Concavity in a coupling for Rydberg atoms with blockade on a strip of four triangles

The bonds ⟨ij⟩ are 1–2, 1–3, 2–3, 2–4, 3–4, 3–5, 4–5, 4–6, 5–6. Each atom is 0 or 1 (excited, at energy δ), and bonded atoms are never both excited. Each allowed flip has amplitude −g. Bound the lowest eigenvalue E(δ) over the whole range given, and at its midpoint the ground-state mean O of dH/dδ, which is the number of excited sites.
  (a) g = 3 on sites 3, 4 and 2 elsewhere; −9 ≤ δ ≤ −3
  (b) g = 2 on sites 3, 4 and 1 elsewhere; −7 ≤ δ ≤ −5

Bounds are rounded outwards (lower ones down, upper ones up). Percentages come from the rounded numbers as printed.

(a) No off-diagonal element is positive, so by Perron–Frobenius some ground state is nonnegative and has every symmetry. Up to the site permutation (1 6)(2 5)(3 4), the amplitudes (with their weights) are ψ₁ on 000000 (1), ψ₂ on 100000 (2), ψ₃ on 010000 (2), ψ₄ on 001000 (2), ψ₅ on 100100 (2), ψ₆ on 100010 (2), ψ₇ on 100001 (1), ψ₈ on 010010 (1). The weight w counts the configurations that share an amplitude. H is symmetric for the squared norm Σ wψ², and ⟨H⟩ = Σ wψ(Hψ)/Σ wψ². On the amplitudes, H acts as
  (Hψ)₁ = −4ψ₂ − 4ψ₃ − 6ψ₄
  (Hψ)₂ = −2ψ₁ + δψ₂ − 3ψ₅ − 2ψ₆ − 2ψ₇
  (Hψ)₃ = −2ψ₁ + δψ₃ − 2ψ₆ − 2ψ₈
  (Hψ)₄ = −3ψ₁ + δψ₄ − 2ψ₅
  (Hψ)₅ = −3ψ₂ − 2ψ₄ + 2δψ₅
  (Hψ)₆ = −2ψ₂ − 2ψ₃ + 2δψ₆
  (Hψ)₇ = −4ψ₂ + 2δψ₇
  (Hψ)₈ = −4ψ₃ + 2δψ₈

For any positive ψ, the lowest level is a weighted average of the entry-by-entry ratios Hψ/ψ, as the overlap of ψ with that nonnegative ground state shows. So the least ratio is a lower bound (Barta). Barta's bound at the two ends:
  at δ = −9, ψ = (14, 35, 15, 14, 56, 42, 59, 26) gives Hψ = (−284, −713, −299, −280, −1141, −856, −1202, −528) and E ≥ −428/21 ≥ −20.39
  at δ = −3, ψ = (40, 43, 24, 26, 39, 29, 37, 21) gives Hψ = (−424, −458, −252, −276, −415, −308, −394, −222) and E ≥ −458/43 ≥ −10.66
A minimum of linear functions is concave, so in between E lies above the chord through these bounds: E ≥ −5.801 + 1.621δ, with its left end kept and its slope rounded down.

The trial state (5, 9, 4, 4, 11, 8, 11, 5) gives
  E ≤ [−380 − 1458 − 288 − 296 − 770 − 416 − 396 − 80 + (162 + 32 + 32 + 484 + 256 + 242 + 50)δ]/(25 + 162 + 32 + 32 + 242 + 128 + 121 + 25) = (−4084 + 1258δ)/767,
so −15.527 ≤ E(−6) ≤ −15.16. The midpoint's ground state is a trial state at both ends, so E(midpoint ± s) ≤ E(midpoint) ± sO. Thus (−10.66 + 15.16)/3 ≤ O ≤ (−15.16 + 20.39)/3, or 1.500 ≤ O ≤ 1.744. Numerically (uncertified) E(−6) ≈ −15.167 and O ≈ 1.648, so the range is 15% of |O|.

(b) Now
  (Hψ)₁ = −2ψ₂ − 2ψ₃ − 4ψ₄
  (Hψ)₂ = −ψ₁ + δψ₂ − 2ψ₅ − ψ₆ − ψ₇
  (Hψ)₃ = −ψ₁ + δψ₃ − ψ₆ − ψ₈
  (Hψ)₄ = −2ψ₁ + δψ₄ − ψ₅
  (Hψ)₅ = −2ψ₂ − ψ₄ + 2δψ₅
  (Hψ)₆ = −ψ₂ − ψ₃ + 2δψ₆
  (Hψ)₇ = −2ψ₂ + 2δψ₇
  (Hψ)₈ = −2ψ₃ + 2δψ₈

Barta's bound at the two ends:
  at δ = −7, ψ = (6, 23, 6, 8, 52, 28, 45, 12) gives Hψ = (−90, −344, −88, −120, −782, −421, −676, −180) and E ≥ −391/26 ≥ −15.04
  at δ = −5, ψ = (12, 33, 9, 13, 58, 31, 49, 14) gives Hψ = (−136, −373, −102, −147, −659, −352, −556, −158) and E ≥ −659/58 ≥ −11.37
The chord gives E ≥ −2.195 + 1.835δ.

The trial state (2, 7, 2, 3, 14, 8, 12, 3) gives
  E ≤ [−60 − 700 − 52 − 108 − 476 − 144 − 168 − 12 + (98 + 8 + 18 + 784 + 256 + 288 + 18)δ]/(4 + 98 + 8 + 18 + 392 + 128 + 144 + 9) = (−1720 + 1470δ)/801,
so −13.205 ≤ E(−6) ≤ −13.15. The ends then give (−11.37 + 13.15) ≤ O ≤ (−13.15 + 15.04), or 1.780 ≤ O ≤ 1.890. Numerically E(−6) ≈ −13.164 and O ≈ 1.841, so the range is 6.0% of |O|.